A Schur complement for the quantum dimer model on a graph of eight sites and 14 bonds

The bonds ⟨ij⟩ are 1–2, 1–3, 2–3, 2–4, 2–5, 3–4, 3–6, 3–7, 4–5, 5–6, 5–7, 5–8, 6–7, 7–8. The states are the coverings of all sites by disjoint bonds. Each way of re-pairing two dimers has amplitude −t, and adds v to the energy of the covering that allows it. Enclose the lowest eigenvalue E₀ for
  (a) t = 1; v = −1
  (b) t = 1; v = 5
  (c) t = 3; v = −4
  (d) t = 1; v = −2

Bounds, including intermediate ones, are rounded outwards (lower ones down, upper ones up). Percentages come from the rounded numbers as printed.

(a) No off-diagonal element is positive, so by Perron–Frobenius some ground state is nonnegative and has every symmetry. Up to the site permutation (1 8)(2 7)(3 5)(4 6), the amplitudes (with their weights) are ψ₁ on [1–2 3–4 5–6 7–8] (1), ψ₂ on [1–2 3–4 5–8 6–7] (2), ψ₃ on [1–2 3–6 4–5 7–8] (1), ψ₄ on [1–3 2–4 5–8 6–7] (1). The weight w counts the configurations that share an amplitude. H is symmetric for the squared norm Σ wψ², and ⟨H⟩ = Σ wψ(Hψ)/Σ wψ². On the amplitudes, H acts as
  (Hψ)₁ = −3ψ₁ − 2ψ₂ − ψ₃
  (Hψ)₂ = −ψ₁ − 2ψ₂ − ψ₄
  (Hψ)₃ = −ψ₁ − ψ₃
  (Hψ)₄ = −2ψ₂ − 2ψ₄

Single out ψ₁, which has the lowest diagonal entry. Call its index a, and write Hₐₖ for the coefficient of ψₖ in (Hψ)ₐ. The block Q of the other amplitudes has no positive off-diagonal element. So for any positive vector u, it exceeds the diagonal matrix of the ratios dₖ = (Qu)ₖ/uₖ by a sum of squares. Eliminating those amplitudes then proves H ≥ E, if E is below every dₖ and Σₖ HₐₖHₖₐ/(dₖ − E) ≤ Hₐₐ − E. With u = (1, …, 1) the ratios are −3, −1, −4, and E = −4.57 passes:
  2/(−3 + 4.57) + 1/(−1 + 4.57) ≤ 1.5540 ≤ −3 + 4.57 = 1.57.

With u = (6, 3, 5) the ratios are −17/6, −1, −22/5, and E = −4.5 passes:
  2/(−17/6 + 4.5) + 1/(−1 + 4.5) ≤ 1.4858 ≤ −3 + 4.5 = 1.5.

For an upper bound, ψ = (10, 6, 3, 5) has Hψ = (−45, −27, −13, −22) and ⟨H⟩ = (−450 − 324 − 39 − 110)/(100 + 72 + 9 + 25) = −923/206 ≤ −4.4805. Second-order perturbation theory, Hₐₐ − Σₖ HₐₖHₖₐ/(Hₖₖ − Hₐₐ), gives −3 − 2 − 1/2 = −5.5, provably too low.

Hence −4.5 ≤ E₀ ≤ −4.4805, a gap of 1.3% of the trial energy's depth below the best unsymmetrized configuration (at −3). Numerically (uncertified) E₀ ≈ −4.4812, so the lower bound has 96% of the slack.

(b) Now
  (Hψ)₁ = 15ψ₁ − 2ψ₂ − ψ₃
  (Hψ)₂ = −ψ₁ + 10ψ₂ − ψ₄
  (Hψ)₃ = −ψ₁ + 5ψ₃
  (Hψ)₄ = −2ψ₂ + 10ψ₄

Single out ψ₃. With u = (1, …, 1) the ratios are 13, 8, 8, and E = 4.87 passes:
  1/(13 − 4.87) ≤ 0.1231 ≤ 5 − 4.87 = 0.13.

With u = (4, 1, 1) the ratios are 29/2, 5, 8, and E = 4.89 passes:
  1/(29/2 − 4.89) ≤ 0.1041 ≤ 5 − 4.89 = 0.11.

For an upper bound, ψ = (3, 1, 29, 0) has Hψ = (14, 7, 142, −2) and ⟨H⟩ = (42 + 14 + 4118)/(9 + 2 + 841) = 2087/426 ≤ 4.8991. Second-order perturbation theory gives 5 − 1/10 = 4.9, provably too high.

Hence 4.89 ≤ E₀ ≤ 4.8991, a gap of 9.0% of the trial energy's depth below the best unsymmetrized configuration (at 5). Numerically E₀ ≈ 4.89668, so the lower bound has 73% of the slack.

(c) Now
  (Hψ)₁ = −12ψ₁ − 6ψ₂ − 3ψ₃
  (Hψ)₂ = −3ψ₁ − 8ψ₂ − 3ψ₄
  (Hψ)₃ = −3ψ₁ − 4ψ₃
  (Hψ)₄ = −6ψ₂ − 8ψ₄

Single out ψ₁. With u = (1, …, 1) the ratios are −11, −4, −14, and E = −16.2 passes:
  18/(−11 + 16.2) + 9/(−4 + 16.2) ≤ 4.1993 ≤ −12 + 16.2 = 4.2.

With u = (6, 3, 5) the ratios are −21/2, −4, −76/5, and E = −16.02 passes:
  18/(−21/2 + 16.02) + 9/(−4 + 16.02) ≤ 4.0097 ≤ −12 + 16.02 = 4.02.

For an upper bound, ψ = (15, 8, 4, 6) has Hψ = (−240, −127, −61, −96) and ⟨H⟩ = (−3600 − 2032 − 244 − 576)/(225 + 128 + 16 + 36) = −6452/405 ≤ −15.9308. Second-order perturbation theory gives −12 − 9/2 − 9/8 = −17.625, provably too low.

Hence −16.02 ≤ E₀ ≤ −15.9308, a gap of 2.3% of the trial energy's depth below the best unsymmetrized configuration (at −12). Numerically E₀ ≈ −15.9325, so the lower bound has 98% of the slack.

(d) Now
  (Hψ)₁ = −6ψ₁ − 2ψ₂ − ψ₃
  (Hψ)₂ = −ψ₁ − 4ψ₂ − ψ₄
  (Hψ)₃ = −ψ₁ − 2ψ₃
  (Hψ)₄ = −2ψ₂ − 4ψ₄

Single out ψ₁. With u = (1, …, 1) the ratios are −5, −2, −6, and E = −7.14 passes:
  2/(−5 + 7.14) + 1/(−2 + 7.14) ≤ 1.1292 ≤ −6 + 7.14 = 1.14.

With u = (4, 2, 3) the ratios are −19/4, −2, −20/3, and E = −7.07 passes:
  2/(−19/4 + 7.07) + 1/(−2 + 7.07) ≤ 1.0594 ≤ −6 + 7.07 = 1.07.

For an upper bound, ψ = (14, 6, 3, 4) has Hψ = (−99, −42, −20, −28) and ⟨H⟩ = (−1386 − 504 − 60 − 112)/(196 + 72 + 9 + 16) = −2062/293 ≤ −7.0375. Second-order perturbation theory gives −6 − 1 − 1/4 = −7.25, provably too low.

Hence −7.07 ≤ E₀ ≤ −7.0375, a gap of 3.1% of the trial energy's depth below the best unsymmetrized configuration (at −6). Numerically E₀ ≈ −7.0386, so the lower bound has 97% of the slack.